A few dressed operators in place of all of T1 and T2: 9 electrons in 6 orbitals of the isocyanato radical with its C–O bond stretched to 1.65 Å

The isocyanato radical (CNO, SMILES [N]=C=O), with its C–O bond stretched from 1.16 to 1.65 Å. It lies along z. Bond lengths in Å: N–C 1.20. We keep 9 electrons in 6 delocalized ROHF/cc-pVDZ orbitals of the doublet, named by their main parts, and freeze the other 12. Filled in the mean field: 1 = sp(N), 2 = px(O) + πx(N–C), 3 = πy(C–O), 4 = px(O) − πx(N–C). Half filled: 5 = py(N) + py(C) − py(O). Empty: 6 = πx*(N–C).

H = Σ h_pq E_pq + ½ Σ (pq|rs)(E_pq E_rs − δ_qr E_ps), where E_pq = a_p†a_q + b_p†b_q, and a and b annihilate up and down electrons. Our bounds are for this finite model, defined by these rounded integrals, with h_pq = h_qp, (pq|rs) = (qp|rs) = (rs|pq) and all others zero. All energies are in millihartree.
h11 = −3742, h22 = −3532, h33 = −3454, h44 = −3519, h55 = −3571, h66 = −3185, h24 = 35, h26 = −200, h35 = −25, h46 = 69
(11|11) = 775, (11|22) = 410, (11|33) = 229, (11|44) = 277, (11|55) = 469, (11|66) = 460, (22|22) = 433, (22|33) = 356, (22|44) = 389, (22|55) = 412, (22|66) = 457, (33|33) = 531, (33|44) = 489, (33|55) = 362, (33|66) = 328, (44|44) = 548, (44|55) = 362, (44|66) = 340, (55|55) = 470, (55|66) = 432, (66|66) = 539
(12|12) = 33, (13|13) = 6, (14|14) = 18, (15|15) = 48, (16|16) = 49, (23|23) = 11, (24|24) = 170, (25|25) = 15, (26|26) = 112, (34|34) = 21, (35|35) = 139, (36|36) = 6, (45|45) = 13, (46|46) = 56, (56|56) = 11
(11|24) = −161, (11|26) = 129, (11|35) = 127, (11|46) = −117, (22|24) = −47, (22|26) = 9, (22|35) = 35, (22|46) = −14, (33|24) = 122, (33|26) = −16, (33|35) = −127, (33|46) = 62, (44|24) = 133, (44|26) = 23, (44|35) = −109, (44|46) = 54, (55|24) = −62, (55|26) = 38, (55|35) = 56, (55|46) = −32, (66|24) = −100, (66|26) = −26, (66|35) = 83, (66|46) = −26
(12|14) = −24, (12|16) = 38, (13|15) = 16, (14|16) = −29, (23|25) = 3, (23|34) = 10, (23|45) = −11, (23|56) = −1, (24|26) = −22, (24|35) = −131, (24|46) = 76, (25|34) = −10, (25|36) = −2, (25|45) = −5, (25|56) = 6, (26|35) = 4, (26|46) = −54, (34|36) = 4, (34|45) = −9, (34|56) = −4, (35|46) = −55, (36|45) = −3, (36|56) = 5, (45|56) = −3

Can we bound the energy E of the lowest doublet to within 0.5 with a few well-chosen sums of cubic operators? The variational 2-RDM (two-electron reduced density matrix) lower bound, or bootstrap, is a semidefinite program. Its unknowns are the one- and two-body moments (expectation values), and it minimizes ⟨H⟩ under conditions that the true state meets. The moments that it finds, the minimizer, need not be those of any state. They can be taken real, and averaged over spin rotations and the changes of orbitals' signs that leave H unchanged. For an open shell, averaging over rotations makes the program smaller but the bound weaker. We start with the sum rules ⟨N⟩ = 9, ⟨E_pq N⟩ = 9⟨E_pq⟩ and ⟨S²⟩ = ¾, and with ⟨O†O⟩ ≥ 0 for every O that removes two electrons (the P condition), adds two (Q) or moves one (G). The three-index conditions T1 and T2 are large, so we impose them only on a few chosen operators, such as eigenvectors of their matrices at the current minimizer. Each can give a separate inequality, or a row of a small matrix, which covers their combinations too. At each step we try several further conditions, and keep the cheapest that meets the target, or else the cheapest that gains at least nine tenths as much as the best.

For orbital 1, say, α1 = a1†a1, β1 = b1†b1, α1′ = 1 − α1, n1 = E11, m1 = 2 − n1, q1 = n1 − 1, S1 is its spin, and z1 and s1 project on zero and single occupation. A configuration lists the number of electrons in each orbital. The upper bound comes from a trial state, here the lowest doublet eigenvector, at −18736.73. Its main configurations, with their weights rounded down, are 222210 93.1%, 221220 2.1%, 221121 1.4%, 202212 1.3%, 212112 0.83%, 222012 0.32%. Numbers are computed in floating point unless they are called proved. Proved bounds are rounded outwards. Unproved energies and gains can be off by 1 in their last digit, as we round them so that they add up. Working uses the printed numbers, an expectation value given without working uses the unrounded moments, and a 0 may be a small number rounded.

Step 1. P, Q and G give −18739.62, which leaves a gap of 2.89. We show a few of the moments, rounded, in units of 10⁻⁴. We mostly pick ones that differ a lot from the trial state's, or that a test below depends on.
moment | meaning | trial state | minimizer
m4 | holes in orbital 4 | 303 | 548
q5 | excess electrons in orbital 5 | 385 | 767
s5 | orbital 5 singly occupied | 9614 | 9230
m2n6 | holes in orbital 2 times electrons in πx*(N–C) | 789 | 933
m4n6 | holes in orbital 4 times electrons in πx*(N–C) | 456 | 648
E42 | an electron from orbital 2 to orbital 4 | 280 | 376
E62² | a pair from orbital 2 to πx*(N–C) | −2322 | −2528
Against the trial state, the minimizer changes the terms of H that move no electrons by +6.81. Among the others, it saves most on moving an electron from orbital 2 to orbital 4 (−3.44), then a pair from orbital 2 to πx*(N–C) (−2.30), then an electron from orbital 2 to πx*(N–C) (−1.69).

Erdahl's T1 condition is ⟨O†O + OO†⟩ ≥ 0 for any sum O of products of three annihilators. The three-body terms cancel. T2 is like T1, but for products of a creator followed by two annihilators.
We count one eigenvector for each spin multiplet, and mark the quartets with a star. T1's lowest eigenvalues are −58, −31, −15*, −5.3, −5.0, −0.7. T2's lowest eigenvalues are −119, −94, −62, −50, −47, −43*, −42, −32, −23, −23. The lowest eigenvector of T2 begins 0.61 a6†b6a6 − 0.29 b5†b6b5 − 0.29 a5†b6a5 + 0.25 b4†b6b2 − 0.23 b6†b6b2. These terms carry 66% of its weight, and on their own give ⟨O†O + OO†⟩ = 915, so the small terms are what makes it negative.

To find the numbered tests, we scan thousands of simple three-index inequalities at the minimizer, and pick a few that it breaks, favouring short ones with a large estimated gain.

(1) This tests the spins and occupations of orbitals 2, 4 and 6 with the T1 operators u = a2a4b6, v = a2b4a6 and w = b2a4a6, writing (u,v) for ⟨u†v + vu†⟩.
(u,u) = ⟨α2α4β6 + α2′α4′β6′⟩ = ⟨½ n6 + ¼ m2m4 − ¼ m2n6 − ¼ m4n6 + ⅓ S2·S4 − ⅓ S2·S6 − ⅓ S4·S6⟩ = ½(775) + ¼(258) − ¼(933) − ¼(648) + ⅓(−72) − ⅓(−35) − ⅓(−108) ≈ 80
(v,v) = ⟨α2β4α6 + α2′β4′α6′⟩ = ⟨½ n6 + ¼ m2m4 − ¼ m2n6 − ¼ m4n6 − ⅓ S2·S4 + ⅓ S2·S6 − ⅓ S4·S6⟩ = ½(775) + ¼(258) − ¼(933) − ¼(648) − ⅓(−72) + ⅓(−35) − ⅓(−108) ≈ 105
(w,w) = ⟨β2α4α6 + β2′α4′α6′⟩ = ⟨½ n6 + ¼ m2m4 − ¼ m2n6 − ¼ m4n6 − ⅓ S2·S4 − ⅓ S2·S6 + ⅓ S4·S6⟩ = ½(775) + ¼(258) − ¼(933) − ¼(648) − ⅓(−72) − ⅓(−35) + ⅓(−108) ≈ 56
(u,v) = ⟨−a4†b6†b4a6⟩ = ⟨⅔ S4·S6⟩ = ⅔(−108) = −72
(u,w) = ⟨−a2†b6†b2a6⟩ = ⟨⅔ S2·S6⟩ = ⅔(−35) ≈ −23.3
(v,w) = ⟨−a2†b4†b2a4⟩ = ⟨⅔ S2·S4⟩ = ⅔(−72) = −48
For O = u + v + w, (O,O) = 80 + 105 + 56 + 2(−72) + 2(−23.3) + 2(−48) ≈ −46, which is impossible. The trial state gives 40.

T2′ extends T2 by letting each of its two squares add its own single annihilators, on any of the same orbitals, to O. Three sets in braces give the orbitals for each of O's three factors. Eigenvectors halfway to the trial state are taken at the mean of its moments and the minimizer's.
A condition's cost is its number of Lagrange multipliers: one for an equation or inequality, and r(r + 1)/2 for each spin block with r rows, which makes 2034 for P, Q and G. Its gain is the rise in the bound when we add it and solve again.
condition | cost | gain
lowest T1 eigenvector | 1 | 0.27
3 lowest T1 eigenvectors halfway to the trial state as one matrix | 4 | 0.35
T1 on {2}{4}{6} | 4 | 0.10
6 lowest T1 eigenvectors as separate inequalities | 6 | 0.34
8 lowest T2 eigenvectors as separate inequalities | 8 | 1.16
6 lowest T1 eigenvectors as one matrix | 16 | 0.37
16 lowest T2 eigenvectors as separate inequalities | 16 | 1.16
8 lowest T2 eigenvectors as one matrix | 29 | 1.32
8 lowest T2 eigenvectors halfway to the trial state as one matrix | 29 | 1.44
T1 on {2,6}{3,5}{4,6} | 126 | 0.27
T2′ on the commutators [H, a_p] | 171 | 0.00
We keep the 8 lowest T2 eigenvectors halfway to the trial state as one matrix, and the gap falls to 1.45.

Step 2. The unit is now 10⁻⁵.
moment | meaning | trial state | minimizer
q5 | excess electrons in orbital 5 | 3854 | 7429
s5 | orbital 5 singly occupied | 96136 | 92561
z1 | sp(N) empty | 95 | 138
S1·S2 | spin correlation of sp(N) and orbital 2 | 0 | 8
E42 | an electron from orbital 2 to orbital 4 | 2796 | 4015

T1's lowest eigenvalues are −320, −92, −77, −16. T2's lowest eigenvalues are −431, −427, −265*, −261, −236, −210, −161*, −145, −126, −106.

(2) This tests the spins and occupations of sp(N) and orbital 2 with the T2′ operators u = b1†a1b2, v = α1′a2 and w = β1′a2.
(u,u) = ⟨α1β1′β2 + α1′β1β2′⟩ = ⟨½ m1 − z1 − ⅔ S1·S2⟩ = ½(279) − 138 − ⅔(8) ≈ −3.8, which is already impossible
(v,v) = ⟨α1′α2 + α1′α2′⟩ = ⟨½ m1⟩ = ½(279) = 139.5
(w,w) = ⟨β1′α2 + β1′α2′⟩ = ⟨½ m1⟩ = ½(279) = 139.5
(u,v) = ⟨−a1†b2†b1a2⟩ = ⟨⅔ S1·S2⟩ = ⅔(8) ≈ 5.3
(u,w) = ⟨a1†b2†b1a2⟩ = ⟨−⅔ S1·S2⟩ = −⅔(8) ≈ −5.3
(v,w) = ⟨α1′β1′⟩ = ⟨z1⟩ = 138
For O = 2u − v + w, (O,O) = 4(−3.8) + 139.5 + 139.5 − 4(5.3) + 4(−5.3) − 2(138) ≈ −55, which is impossible. The trial state gives 0.

condition | cost | gain
lowest T1 eigenvector | 1 | 0.10
2 lowest T1 eigenvectors halfway to the trial state as one matrix | 3 | 0.12
4 lowest T1 eigenvectors as separate inequalities | 4 | 0.15
(2) with any coefficients | 6 | 0.00
8 lowest T2 eigenvectors as separate inequalities | 8 | 0.23
4 lowest T1 eigenvectors as one matrix | 10 | 0.15
8 lowest T2 eigenvectors as one matrix | 24 | 0.28
8 lowest T2 eigenvectors halfway to the trial state as one matrix | 24 | 0.37
8 lowest T2 eigenvectors in one matrix with those kept | 97 | 0.40
T1 on {3,5}{2,4,6}{2,4,6} | 192 | 0.09
We keep the 8 lowest T2 eigenvectors halfway to the trial state as one matrix, and the gap falls to 1.08.

Step 3.
moment | meaning | trial state | minimizer
q5 | excess electrons in orbital 5 | 3854 | 6504
s5 | orbital 5 singly occupied | 96136 | 93483
z1 | sp(N) empty | 95 | 123
S1·S5 | spin correlation of sp(N) and orbital 5 | 0 | 14
E42 | an electron from orbital 2 to orbital 4 | 2796 | 3694

T1's lowest eigenvalues are −103, −54, −15. T2's lowest eigenvalues are −210, −153, −110, −92, −82*, −74, −73, −48*, −47, −36. The lowest eigenvector of T2 begins 0.65 a6†b6a5 + 0.34 b6†b6b5 − 0.32 a6†a6b5 − 0.25 a4†a5b4 − 0.23 a2†a5b2. These terms carry 76% of its weight, and on their own give ⟨O†O + OO†⟩ = 694.

(3) This tests the spins and occupations of sp(N) and orbital 5 with the T2′ operators u = b1†a1b5, v = α1′a5 and w = β1′a5.
(u,u) = ⟨α1β1′β5 + α1′β1β5′⟩ = ⟨½ m1 − z1 − ⅔ S1·S5⟩ = ½(247) − 123 − ⅔(14) ≈ −8.8, which is already impossible
(v,v) = ⟨α1′α5 + α1′α5′⟩ = ⟨½ m1⟩ = ½(247) = 123.5
(w,w) = ⟨β1′α5 + β1′α5′⟩ = ⟨½ m1⟩ = ½(247) = 123.5
(u,v) = ⟨−a1†b5†b1a5⟩ = ⟨⅔ S1·S5⟩ = ⅔(14) ≈ 9.3
(u,w) = ⟨a1†b5†b1a5⟩ = ⟨−⅔ S1·S5⟩ = −⅔(14) ≈ −9.3
(v,w) = ⟨α1′β1′⟩ = ⟨z1⟩ = 123
For O = 2u − v + w, (O,O) = 4(−8.8) + 123.5 + 123.5 − 4(9.3) + 4(−9.3) − 2(123) ≈ −109, which is impossible. The trial state gives 0.

condition | cost | gain
lowest T1 eigenvector | 1 | 0.00
(3) alone | 1 | 0.00
3 lowest T1 eigenvectors as separate inequalities | 3 | 0.02
3 lowest T1 eigenvectors as one matrix | 6 | 0.02
8 lowest T2 eigenvectors as separate inequalities | 8 | 0.11
8 lowest T2 eigenvectors as one matrix | 24 | 0.15
8 lowest T2 eigenvectors halfway to the trial state as one matrix | 24 | 0.17
T1 on {3,5}{2,4,6}{2,4,6} | 192 | 0.00
8 lowest T2 eigenvectors in one matrix with those kept | 205 | 0.31
The last addition has cut the gain of T1 on {3,5}{2,4,6}{2,4,6} from 0.09 to 0.00. We keep the 8 lowest T2 eigenvectors in one matrix with those kept, and the gap falls to 0.77.

Step 4.
moment | meaning | trial state | minimizer
q5 | excess electrons in orbital 5 | 3854 | 5895
s5 | orbital 5 singly occupied | 96136 | 94068
z1 | sp(N) empty | 95 | 119
S1·S4 | spin correlation of sp(N) and orbital 4 | 0 | −15
E62 | an electron from orbital 2 to πx*(N–C) | −6547 | −7184
Against the trial state, the minimizer changes the terms of H that move no electrons by +3.07. Among the others, it saves most on moving an electron from orbital 2 to πx*(N–C) (−1.21), then an electron from orbital 2 to orbital 4 (−1.01), then an electron from orbital 4 to πx*(N–C) (−0.65).

T1's lowest eigenvalue is −18. T2's lowest eigenvalues are −69, −56, −45, −41, −39, −39*, −36, −33, −27, −27. The lowest eigenvector of T2 begins 0.42 a6†b6a6 + 0.35 b2†b6b4 − 0.25 b6†b6b2 − 0.23 b1†b6b1 − 0.23 a1†b6a1. These terms carry 47% of its weight, and on their own give ⟨O†O + OO†⟩ = 19747.

(4) This tests the spins and occupations of sp(N) and orbital 4 with the T2′ operators u = b1†a1b4, v = α1′a4 and w = β1′a4.
(u,u) = ⟨α1β1′β4 + α1′β1β4′⟩ = ⟨½ m1 − z1 − ⅔ S1·S4⟩ = ½(239) − 119 − ⅔(−15) = 10.5
(v,v) = ⟨α1′α4 + α1′α4′⟩ = ⟨½ m1⟩ = ½(239) = 119.5
(w,w) = ⟨β1′α4 + β1′α4′⟩ = ⟨½ m1⟩ = ½(239) = 119.5
(u,v) = ⟨−a1†b4†b1a4⟩ = ⟨⅔ S1·S4⟩ = ⅔(−15) = −10
(u,w) = ⟨a1†b4†b1a4⟩ = ⟨−⅔ S1·S4⟩ = −⅔(−15) = 10
(v,w) = ⟨α1′β1′⟩ = ⟨z1⟩ = 119
For O = u + v − w, (O,O) = 10.5 + 119.5 + 119.5 + 2(−10) − 2(10) − 2(119) = −28.5, which is impossible. The trial state gives 0.

condition | cost | gain
lowest T1 eigenvector | 1 | 0.00
lowest T2 eigenvector | 1 | 0.03
(4) with any coefficients | 6 | 0.00
8 lowest T2 eigenvectors as separate inequalities | 8 | 0.06
8 lowest T2 eigenvectors as one matrix | 29 | 0.07
8 lowest T2 eigenvectors in one matrix with those kept | 372 | 0.13
We keep the 8 lowest T2 eigenvectors in one matrix with those kept, and the gap falls to 0.64.

Step 5. The unit is now 10⁻⁴.
moment | meaning | trial state | minimizer
m4 | holes in orbital 4 | 303 | 414
q5 | excess electrons in orbital 5 | 385 | 568
s5 | orbital 5 singly occupied | 9614 | 9430
E42 | an electron from orbital 2 to orbital 4 | 280 | 320
E62 | an electron from orbital 2 to πx*(N–C) | −655 | −686

T1 has hardly any negative eigenvalue. T2's lowest eigenvalues are −4.0, −2.9, −2.2, −2.1, −1.8*, −1.6, −1.3, −1.2, −0.9, −0.8*. The lowest eigenvector of T2 begins 0.70 a1†a5b1 − 0.40 a1†a3b1 + 0.35 b1†b5b1 − 0.35 a1†b5a1 + 0.21 a1†b3a1. These terms carry 94% of its weight, and on their own give ⟨O†O + OO†⟩ = 437.

condition | cost | gain
lowest T2 eigenvector | 1 | 0.00
8 lowest T2 eigenvectors as separate inequalities | 8 | 0.04
8 lowest T2 eigenvectors as one matrix | 29 | 0.04
8 lowest T2 eigenvectors in one matrix with those kept | 589 | 0.08
We keep the 8 lowest T2 eigenvectors in one matrix with those kept, and the gap falls to 0.56.

Step 6. The unit is now 10⁻⁵.
moment | meaning | trial state | minimizer
q5 | excess electrons in orbital 5 | 3854 | 4956
s5 | orbital 5 singly occupied | 96136 | 95004
z1 | sp(N) empty | 95 | 107
S1·S3 | spin correlation of sp(N) and πy(C–O) | 0 | −25
E42 | an electron from orbital 2 to orbital 4 | 2796 | 3335

T1's lowest eigenvalue is −3.7. T2's lowest eigenvalues are −27, −21, −18, −17*, −15, −10, −9.4, −8.6, −8.4*, −6.5. The lowest eigenvector of T2 begins 0.29 a5†b6a3 + 0.28 b5†b6b3 − 0.26 a6†b6a2 + 0.25 a3†a5b2 + 0.23 a6†b6a4. These terms carry 35% of its weight, and on their own give ⟨O†O + OO†⟩ = 630.

(5) This tests a diagonal element of T2 on sp(N) and πy(C–O), with u = b1†a1a3.
(u,u) = ⟨α1β1′α3 + α1′β1α3′⟩ = ⟨½ m1 − z1 + ⅔ S1·S3⟩ = ½(216) − 107 + ⅔(−25) ≈ −15.7, which is impossible. The trial state gives 0.

condition | cost | gain
lowest T1 eigenvector | 1 | 0.00
T2 on {1}†{1}{3} | 4 | 0.00
8 lowest T2 eigenvectors as separate inequalities | 8 | 0.01
T2 on {1}†{1}{3,5} | 13 | 0.00
8 lowest T2 eigenvectors halfway to the trial state as one matrix | 24 | 0.01
8 lowest T2 eigenvectors as one matrix | 29 | 0.01
8 lowest T2 eigenvectors in one matrix with those kept | 856 | 0.04
We keep the 8 lowest T2 eigenvectors in one matrix with those kept, and the gap falls to 0.52.

We stop here, at our limit of six steps.

These six additions cost 2075, and fall short of the target. Leaving out each addition in turn would lose 0.00, 0.00, 0.00, 0.00, 0.00 and 0.04. For comparison, P, Q and G would leave 2.40 with all of T1 at a cost of 2695, or 0.10 with all of T2′ at a cost of 30201.

For the member of the multiplet with Sz = S, which S₊ annihilates, instead of the average over rotations, P, Q and G alone would cost 5772 and leave an energy gap of 1.14.

For the conditions that we kept, the Lagrange multipliers write H as a constant plus terms with nonnegative expectation values (a sum-of-squares certificate, too long to print). Rounding them and the trial state, checking in exact arithmetic and rounding the result outwards proves −18737.25 ≤ E ≤ −18736.72.
Evaluating the certificate in the trial state shows where the remaining gap is, rounded so as to add up: 0.05 in Q, 0.12 in G, 0.02 in step 5's addition and 0.33 in step 6's addition. The other conditions have under 0.01 each.